When does a star of 3 + 1 + 1 relativistic bosons with masses 1, 3 and 6 collapse?

In the 3D continuum, H = Σ √(pᵢ² + mᵢ²) − GΣ mᵢmⱼ/rᵢⱼ, with ħ = c = 1. The bosons are 3 of mass 1 (A), 1 of mass 3 (B) and 1 of mass 6 (C). Bound G*, the coupling beyond which H has no lower bound.

Final and intermediate bounds are rounded outwards (lower ones down, upper ones up), with each t rounded up. Gaps come from the printed bounds.

1. Sharing out the pairs. By Kato's inequality, √(p² + m²) ≥ |p| ≥ 2/(πr) about any point. Split each pair's attraction between its two ends, and call a particle's total its load. Then H ≥ 0 if G times every load is at most 2/π. In units of G, the strengths total 3 for AA, 9 for AB, 18 for AC and 18 for BC.
Split evenly, each A carries (3 + 0.5·9 + 0.5·18)/3 = 5.5, B carries (0.5·9 + 0.5·18) = 13.5 and C carries (0.5·18 + 0.5·18) = 18. So G* ≥ 2/(π·18) ≥ 0.0353.
If A takes 0.87 of AB, A takes all of AC and B takes 0.47 of BC, each A carries (3 + 0.87·9 + 18)/3 = 9.61, B carries (0.13·9 + 0.47·18) = 9.63 and C carries (0.53·18) = 9.54. So G* ≥ 2/(π·9.63) ≥ 0.0661.

2. A collapsing state. √(p² + m²) ≤ |p| + m, and e^(−ar) has ⟨|p|⟩ = 8a/(3π). Clouds from e^(−ar) and e^(−br) have ⟨1/r₁₂⟩ = ab(a² + 3ab + b²)/(a + b)³, which is 5a/8 at a = b. Put A in e^(−2λr), B in e^(−5λr) and C in e^(−5λr). The kinetic energy is at most the rest mass plus 128λ/(3π). The attraction is Gλ times 3·5·2/8 + 9·2·5·(2² + 3·2·5 + 5²)/7³ + 18·2·5·(2² + 3·2·5 + 5²)/7³ + 18·5·5/8 ≥ 106.44. If that wins, ⟨H⟩ → −∞ as λ grows, so G* ≤ 128/(3π·106.44) ≤ 0.1276.

Result: 0.0661 ≤ G* ≤ 0.1276. Relative to the upper bound, 0.1276, the gaps are 72.3% (even split) and 48.2% (tuned split).

Below collapse, use √(p² + m²) ≥ t|p| + m√(1 − t²) with t ≥ πG·load/2, so that t|p| cancels each load. From above, ⟨√(p² + m²)⟩ ≤ √(⟨p²⟩ + m²). At G = 0.04, t = 0.604, 0.606, 0.600 puts the lowest energy above 3·√(1 − 0.604²) + 3·√(1 − 0.606²) + 6·√(1 − 0.600²) ≥ 9.577. Step 2's state at λ = 0.18 puts it below 3·√(0.36² + 1²) + √(0.9² + 3²) + √(0.9² + 6²) − 0.04·0.18·106.44 ≤ 11.622, against the rest mass 12.

Second case. The bosons are 3 of mass 1 (A), 1 of mass 4 (B) and 1 of mass 10 (C).

1. Sharing out the pairs. In units of G, the strengths total 3 for AA, 12 for AB, 30 for AC and 40 for BC.
Split evenly, each A carries (3 + 0.5·12 + 0.5·30)/3 = 8, B carries (0.5·12 + 0.5·40) = 26 and C carries (0.5·30 + 0.5·40) = 35. So G* ≥ 2/(π·35) ≥ 0.01818.
If A takes all of AB, A takes all of AC and B takes 0.5 of BC, each A carries (3 + 12 + 30)/3 = 15, B carries (0.5·40) = 20 and C carries (0.5·40) = 20. So G* ≥ 2/(π·20) ≥ 0.03183.

2. A collapsing state. Put A in e^(−λr), B in e^(−5λr) and C in e^(−5λr). The kinetic energy is at most the rest mass plus 104λ/(3π). The attraction is Gλ times 3·5·1/8 + 12·5·(1² + 3·5 + 5²)/6³ + 30·5·(1² + 3·5 + 5²)/6³ + 40·5·5/8 ≥ 166.73. If that wins, ⟨H⟩ → −∞ as λ grows, so G* ≤ 104/(3π·166.73) ≤ 0.06619.

Result: 0.03183 ≤ G* ≤ 0.06619. Relative to the upper bound, 0.06619, the gaps are 72.5% (even split) and 51.9% (tuned split).

At G = 0.02, t = 0.472, 0.629, 0.629 puts the lowest energy above 3·√(1 − 0.472²) + 4·√(1 − 0.629²) + 10·√(1 − 0.629²) ≥ 13.528. Step 2's state at λ = 0.3 puts it below 3·√(0.3² + 1²) + √(1.5² + 4²) + √(1.5² + 10²) − 0.02·0.3·166.73 ≤ 16.516, against the rest mass 17.

Third case. The bosons are 3 of mass 2 (A), 1 of mass 3 (B) and 1 of mass 6 (C).

1. Sharing out the pairs. In units of G, the strengths total 12 for AA, 18 for AB, 36 for AC and 18 for BC.
Split evenly, each A carries (12 + 0.5·18 + 0.5·36)/3 = 13, B carries (0.5·18 + 0.5·18) = 18 and C carries (0.5·36 + 0.5·18) = 27. So G* ≥ 2/(π·27) ≥ 0.02357.
If A takes 0.13 of AB, A takes all of AC and B takes 0.07 of BC, each A carries (12 + 0.13·18 + 36)/3 = 16.78, B carries (0.87·18 + 0.07·18) = 16.92 and C carries (0.93·18) = 16.74. So G* ≥ 2/(π·16.92) ≥ 0.03762.

2. A collapsing state. Put A in e^(−4λr), B in e^(−5λr) and C in e^(−6λr). The kinetic energy is at most the rest mass plus 184λ/(3π). The attraction is Gλ times 12·5·4/8 + 18·4·5·(4² + 3·4·5 + 5²)/9³ + 36·4·6·(4² + 3·4·6 + 6²)/10³ + 18·5·6·(5² + 3·5·6 + 6²)/11³ ≥ 248.27. If that wins, ⟨H⟩ → −∞ as λ grows, so G* ≤ 184/(3π·248.27) ≤ 0.07864.

Result: 0.03762 ≤ G* ≤ 0.07864. Relative to the upper bound, 0.07864, the gaps are 70.0% (even split) and 52.2% (tuned split).

At G = 0.02, t = 0.528, 0.532, 0.526 puts the lowest energy above 6·√(1 − 0.528²) + 3·√(1 − 0.532²) + 6·√(1 − 0.526²) ≥ 12.738. Step 2's state at λ = 0.13 puts it below 3·√(0.52² + 2²) + √(0.65² + 3²) + √(0.78² + 6²) − 0.02·0.13·248.27 ≤ 14.675, against the rest mass 15.